Closed walks for free fermions on an infinite decorated chain of four sites per cell

Each site has one fermion mode, and the number of particles is free. H is the sum of h over all shifts of the site numbers by multiples of 4. Enclose the ground-state energy per cell, e₀, for
  (a) h = (−c₁†c₂ − 2c₁†c₃ − 2c₁†c₄ − c₂†c₇ − c₃†c₇ + h.c.)
  (b) h = (−c₁†c₂ − 2c₁†c₃ − 2c₁†c₄ − 2c₂†c₇ − c₃†c₇ + h.c.) − c₁†c₁ − c₂†c₂ + c₃†c₃ + c₄†c₄

Bounds, including intermediate ones, are rounded outwards (lower ones down, upper ones up). Percentages come from the rounded numbers as printed.

(a) Let T be the one-particle matrix, with traces per cell. Filling its negative levels gives e₀ = (tr T − S)/2, with S = tr |T|. S is bounded through the traces of powers of T, which are sums over closed walks. Here tr T = 0. Applied to each site's unit vector, T, T² and T³ give the nonzero amplitudes (with × marking repeats)
  site 1: {−2 ×2, −1}, {2 ×2, 3, 9}, {−25, −18, −12, −6 ×2, −3, −2 ×2}
  site 2: {−1 ×2}, {1, 2 ×3, 3}, {−12, −10, −4, −3 ×3, −2, −1}
  site 3: {−2, −1 ×3}, {1 ×3, 2, 3 ×2, 4, 7}, {−25, −15 ×2, −10, −6, −4, −3 ×2, −2, −1 ×3}
  site 4: {−2}, {2, 4 ×2}, {−18, −6, −4 ×2}
Their squared norms add up to tr T² = 9 + 2 + 7 + 4 = 22, tr T⁴ = 98 + 22 + 90 + 36 = 246 and tr T⁶ = 1182 + 292 + 1252 + 392 = 3118. By Hölder's inequality, √((tr T²)³/tr T⁴) ≤ S ≤ √(n tr T²) for n sites. That is √(22³/246) ≤ S ≤ √(4·22), or 6.5790 ≤ S ≤ 9.3809.

By the rows' sums of absolute values, every level has a size x between 0 and 5. Sum over the levels a polynomial that is nonnegative there, and whose only odd power is x:
  (x − 2)²(5 − x)(x + 9) = −x⁴ + 57x² − 196x + 180, so S ≤ (−246 + 57·22 + 180·4)/196 = 432/49 ≤ 8.8164
  (x² − 5x + 5)²(x² + 10x + 30) = x⁶ − 35x⁴ + 575x² − 1250x + 750, so S ≤ (3118 − 35·246 + 575·22 + 750·4)/1250 = 8.1264
  x(x − 3)²(5 − x)(11x² + 121x + 384) = −11x⁶ + 518x⁴ − 9531x² + 17280x, so S ≥ (11·3118 − 518·246 + 9531·22)/17280 ≥ 6.7449
Finally, e₀ = −S/2.

Hence −4.0632 ≤ e₀ ≤ −3.3724, a gap of 20% of the upper bound's depth below the spectrum's mean (at 0). A grid of wavevectors gives −3.862 (uncertified).

(b) Here tr T = 0. Applied to each site's unit vector, T, T² and T³ give the nonzero amplitudes
  site 1: {−2 ×2, −1 ×2}, {2 ×2, 4 ×2, 10}, {−34, −20 ×2, −12, −8 ×2, −4 ×3, −2, 2}
  site 2: {−2, −1 ×2}, {2 ×3, 4 ×2, 6}, {−26, −20, −8 ×4, −4 ×3, −2 ×2, 2}
  site 3: {−2 ×2, −1 ×2, 1}, {−2 ×2, 1 ×2, 2 ×2, 4 ×3, 11}, {−34, −26 ×3, −8, −4 ×3, −2 ×2, −1 ×2, 2 ×2, 3 ×2, 4, 15}
  site 4: {−2, 1}, {2, 4, 5}, {−20, −8 ×2, −4, −2, 4, 5}
So tr T² = 10 + 6 + 11 + 5 = 32, tr T⁴ = 140 + 80 + 187 + 45 = 452 and tr T⁶ = 2284 + 1392 + 3573 + 589 = 7838. By Hölder's inequality, √(32³/452) ≤ S ≤ √(4·32), or 8.5144 ≤ S ≤ 11.3138.

Now x ≤ 7:
  (2x − 5)²(7 − x)(x + 12) = −4x⁴ + 411x² − 1805x + 2100, so S ≤ (−4·452 + 411·32 + 2100·4)/1805 ≤ 10.9386
  (x² − 6x + 7)²(x² + 12x + 43) = x⁶ − 51x⁴ + 1191x² − 3024x + 2107, so S ≤ (7838 − 51·452 + 1191·32 + 2107·4)/3024 = 5221/504 ≤ 10.3592
Finally, e₀ = −S/2.

Hence −5.1796 ≤ e₀ ≤ −4.2572, a gap of 22% of the upper bound's depth below the spectrum's mean (at 0). A grid of wavevectors gives −5.090.